The saturation field of the spin-(½, 5/2) XXZ two-leg ladder

Each cell n ∈ ℤ has spins aₙ and bₙ of lengths ½ and 5/2 (ħ = 1), and

H = H₀ − h Sᶻ_total, with H₀ = Σₙ [−(aˣₙaˣₙ₊₁ + aʸₙaʸₙ₊₁) − (bˣₙbˣₙ₊₁ + bʸₙbʸₙ₊₁) − 1.5 (aᶻₙaᶻₙ₊₁ + bᶻₙbᶻₙ₊₁) + aˣₙbˣₙ + aʸₙbʸₙ + 1.5 aᶻₙbᶻₙ].

Bracket h_sat, the least h at which the polarized state is a ground state.

Bounds and percentage ranges are rounded outwards (lower ends down, upper ends up), sometimes with a tiny safety margin, but values after ≈ are rounded to the nearest. Excesses come from the printed numbers.

The polarized state has ⟨H₀⟩ = −1.5 × 1/4 − 1.5 × 25/4 + 1.5 × 5/4 = −7.875 per cell. A magnon (one spin lowered by a step) of momentum k costs an eigenvalue of h + T, where the Hermitian matrix T has

T_aa = −2.25 − cos k, T_bb = 6.75 − 5 cos k, T_ab = 0.5√5.

With u = cos k, det(h + T) = h² − 6uh + 4.5h + 5u² + 4.5u − 16.4375. This is h² − 1.5h − 6.9375 at k = 0 and h² + 10.5h − 15.9375 at k = π. Over all k, the largest root in h occurs at k = 0. Below it a magnon lowers the energy, so h_sat ≥ h₁ = (3 + 2√30)/4 ≈ 3.48861.

For each spin let ν = s − Sᶻ and β = S⁺/√(2s). Then, summing the quadratic form over sites, H = const + β†(h + T)β + V, with

V = Σₙ [−1.5 [ν(aₙ)ν(aₙ₊₁) + ν(bₙ)ν(bₙ₊₁)] + 1.5 ν(aₙ)ν(bₙ) + (h + 6.75) ν(bₙ)(ν(bₙ) − 1)/5].

Magnons attract through ν(aₙ)ν(aₙ₊₁) and ν(bₙ)ν(bₙ₊₁), so h₁ might not suffice.

N magnons that change H₀ by E prove h_sat ≥ −E/N. A site named twice is lowered twice. On Bloch sums of the magnon pairs a₁a₂, a₁a₃, a₁a₄ and a₁a₅ with momentum 0, H₀ changes by [[−6, −1, 0, 0], [−1, −4.5, −1, 0], [0, −1, −4.5, −1], [0, 0, −1, −4.5]], with lowest level at most −6.6452, so h_sat ≥ 3.3226, not yet above h₁. Each row below limits the span from the first magnon to the last, in sites ordered a₁, b₁, a₂, …, which cramps the larger N.

N | greatest span | states | momentum | mean span | h_sat ≥ | above h₁?
2 | 48 | 97 | 0 | 4.5 | 3.5348 | yes
3 | 24 | 601 | 0 | 6.1 | 3.5885 | yes
4 | 12 | 669 | 0 | 7.2 | 3.6285 | yes
5 | 8 | 513 | 0 | 8.0 | 3.5444 | yes
6 | 6 | 332 | 0 | 6.0 | 0.8361 | no

The four magnons favour a₁a₂a₃a₄ (52%), a₁a₃a₄a₅ (12%) and a₁a₂a₃a₅ (12%), with the rest spread over other configurations. A matrix-product state of bond dimension 16 has ⟨H₀⟩ ≤ −11.74221 and ⟨Sᶻ⟩ ≥ 2.00000 per cell, which gives h_sat ≥ (−7.875 + 11.74221)/(3 − 2.00000) ≥ 3.8672.

From above, H is the sum of the translates of

K = −(aˣ₁aˣ₂ + aʸ₁aʸ₂) − (bˣ₁bˣ₂ + bʸ₁bʸ₂) − (3/2) (aᶻ₁aᶻ₂ + bᶻ₁bᶻ₂) + (1/2) (aˣ₁bˣ₁ + aʸ₁bʸ₁ + aˣ₂bˣ₂ + aʸ₂bʸ₂) + (3/4) (aᶻ₁bᶻ₁ + aᶻ₂bᶻ₂) − h[(1/2) (aᶻ₁ + aᶻ₂ + bᶻ₁ + bᶻ₂)],

whose polarized state lies below all its states with 1, 2, 3 and 4 magnons beyond h ≈ 3.489, 3.88300, 1.581 and 0.592 respectively (no larger number needs more than the highest of these), so h_sat ≤ 3.88301. Longer runs of sites, and added terms that cancel between translates, give these upper bounds:

best cluster tried of each length | equal shares | best terms added | excess over 3.8672 | time
a₁…b₂ | 3.88301 | 3.88301 | 0.41% | 0.1 s
a₁…a₃ | 5.281 | 3.8708 | 0.093% | 0.2 s
a₁…b₃ | 3.880 | 3.8708 | 0.093% | 3 s

So 3.8672 ≤ h_sat ≤ 3.8708, which exceeds h₁ by 10.8 to 11.0%. The lower bound comes from the matrix-product state, and the upper from the row a₁…a₃, by separate certificates that are not printed.

With coupling g on aᶻₙbᶻₙ, and 2, 3 and 4 magnons kept within spans of only 32, 16 and 10 sites, which can understate or hide their binding:

g | h₁ | reached at | from 2 to 4 magnons | best upper bound on a₁…a₃
0.375 | (−15 + 2√201)/16 ≈ 0.8347 | k = 0 | 0.8774 (N = 3) | 1.1100
0.75 | (−3 + 2√69)/8 ≈ 1.7017 | k = 0 | 1.7771 (N = 4) | 2.0245
2.25 | (15 + 6√21)/8 ≈ 5.3119 | k = 0 | 5.4677 (N = 4) | 5.7279
3 | (6 + √69)/2 ≈ 7.1533 | k = 0 | 7.3268 (N = 4) | 7.5902
4.5 | (21 + 6√14)/4 ≈ 10.8625 | k = 0 | 11.0556 (N = 4) | 11.3230